The fourth gap of the optical superlattice 4 cos 4x + 5 cos 6x + 10 cos 8x

An atom on the infinite line has H = −d²/dx² + V with V = 4 cos 4x + 5 cos 6x + 10 cos 8x, of period π, in recoil units. Bound the gap between bands 4 and 5.

Bounds are rounded outwards (lower ones down, upper ones up). Percentages, and bounds on the gap for this V, come from the printed numbers.

V is even, so by Floquet theory gap n lies between the levels aₙ and bₙ that grow out of cos nx and sin nx. Here they are a₄ and b₄, of period π. Subdividing the period proves V ≥ v = −14.5, against −19 from the amplitudes alone.

a₄ is the third level among 1, cos 2x, cos 4x, …, where
V × 1 = 4 cos 4x + 5 cos 6x + 10 cos 8x
V cos 2x = 2 cos 2x + 2.5 cos 4x + 7 cos 6x + 2.5 cos 8x + 5 cos 10x
V cos 4x = 2 + 2.5 cos 2x + 5 cos 4x + 2 cos 8x + 2.5 cos 10x + 5 cos 12x
Twice the mean of f(H − E)g, for f and g up to cos 4x, is the matrix

  [−2E, 0, 4]
  [0, 6 − E, 2.5]
  [4, 2.5, 21 − E]

At E = 21.8 its pivots in Gaussian elimination (exact in sign) are −43.6, −15.8 and −0.0375. As three are negative, min–max gives a₄ < 21.8. On the omitted waves H − E ≥ q² + v − E, where q ≥ 6 is the wave number. So the Schur complement is at least the matrix minus Σ uuᵀ/(q² + v − E), with u each wave's column of couplings. For the lower bound take E = 20.6:

omitted | u | denominator
cos 6x | (5, 7, 0) | 36 − 14.5 − 20.6 = 0.9
cos 8x | (10, 2.5, 2) | 64 − 14.5 − 20.6 = 28.9
cos 10x | (0, 5, 2.5) | 100 − 14.5 − 20.6 = 64.9
cos 12x | (0, 0, 5) | 144 − 14.5 − 20.6 = 108.9

The entries that change are
(1, 1): −41.2 − 25/0.9 − 100/28.9 ≈ −72.4380
(1, 2): 0 − 35/0.9 − 25/28.9 ≈ −39.7539
(1, 3): 4 − 20/28.9 ≈ 3.3080
(2, 2): −14.6 − 49/0.9 − 6.25/28.9 − 25/64.9 ≈ −69.6459
(2, 3): 2.5 − 5/28.9 − 12.5/64.9 ≈ 2.1344
(3, 3): 0.4 − 4/28.9 − 6.25/64.9 − 25/108.9 ≈ −0.0643

The pivots become −72.4, −47.8 and 0.0889. As only two are negative, a₄ ≥ 20.6.

b₄ is the second level among sin 2x, sin 4x, sin 6x, …, where
V sin 2x = −2 sin 2x − 2.5 sin 4x − 3 sin 6x + 2.5 sin 8x + 5 sin 10x
V sin 4x = −2.5 sin 2x − 5 sin 4x + 2 sin 8x + 2.5 sin 10x + 5 sin 12x
V sin 6x = −3 sin 2x + 2 sin 10x + 2.5 sin 12x + 5 sin 14x
Up to sin 6x the matrix is

  [2 − E, −2.5, −3]
  [−2.5, 11 − E, 0]
  [−3, 0, 36 − E]

At E = 11.7 its pivots are −9.70, −0.0557 and 36.0. As two are negative, b₄ < 11.7. For the lower bound take E = 11.3:

omitted | u | denominator
sin 8x | (2.5, 2, 0) | 64 − 14.5 − 11.3 = 38.2
sin 10x | (5, 2.5, 2) | 100 − 14.5 − 11.3 = 74.2
sin 12x | (0, 5, 2.5) | 144 − 14.5 − 11.3 = 118.2
sin 14x | (0, 0, 5) | 196 − 14.5 − 11.3 = 170.2

The entries that change are
(1, 1): −9.3 − 6.25/38.2 − 25/74.2 ≈ −9.80054
(1, 2): −2.5 − 5/38.2 − 12.5/74.2 ≈ −2.79935
(1, 3): −3 − 10/74.2 ≈ −3.13477
(2, 2): −0.3 − 4/38.2 − 6.25/74.2 − 25/118.2 ≈ −0.70045
(2, 3): 0 − 5/74.2 − 12.5/118.2 ≈ −0.17314
(3, 3): 24.7 − 4/74.2 − 6.25/118.2 − 25/170.2 ≈ 24.44633

The pivots become −9.80, 0.0991 and 20.2. As only one is negative, b₄ ≥ 11.3.

So 8.9 ≤ a₄ − b₄ ≤ 10.5. With other numbers of waves in each sector:

waves | b₄ | a₄ | uncertainty/gap | time
3 | [11.37, 11.63] | [20.6, 21.8] | 15% | 3 ms
4 | [11.38, 11.60] | [20.98, 21.64] | 9.0% | 3 ms
5 | [11.39, 11.58] | [21.09, 21.43] | 5.4% | 3 ms
6 | [11.41061, 11.41126] | [21.11, 21.32] | 2.2% | 2 ms
7 | [11.41064, 11.41101] | [21.1388, 21.1424] | 0.041% | 3 ms
8 | [11.41065, 11.41082] | [21.1390, 21.1406] | 0.018% | 3 ms
9 | [11.410661, 11.410743] | [21.13913, 21.13948] | 0.0044% | 2 ms
10 | [11.41066494, 11.41066523] | [21.139149, 21.139237] | 0.00091% | 3 ms

The gap therefore lies in [9.72848377, 9.72857206].

Perturbatively, a₄ − b₄ is about twice the amplitude for scattering from wave number −4 to 4. Keeping only forward steps:
−4 → 0 → 4: 2×2/16 ≈ 0.250
−4 → 4: 5
Twice their sum is about 10.5, which is 1.08 times the true value.

Changing one amplitude:

amplitude of cos 8x | a₄ − b₄
−10 | [−8.50, −8.49]
0 | [0.491, 0.492]
5 | [5.09, 5.10]
10 | [9.72, 9.73]
20 | [19.0, 19.1]
30 | [28.2, 28.3]

The change of sign proves that gap 4 closes for some amplitude between −10 and 0.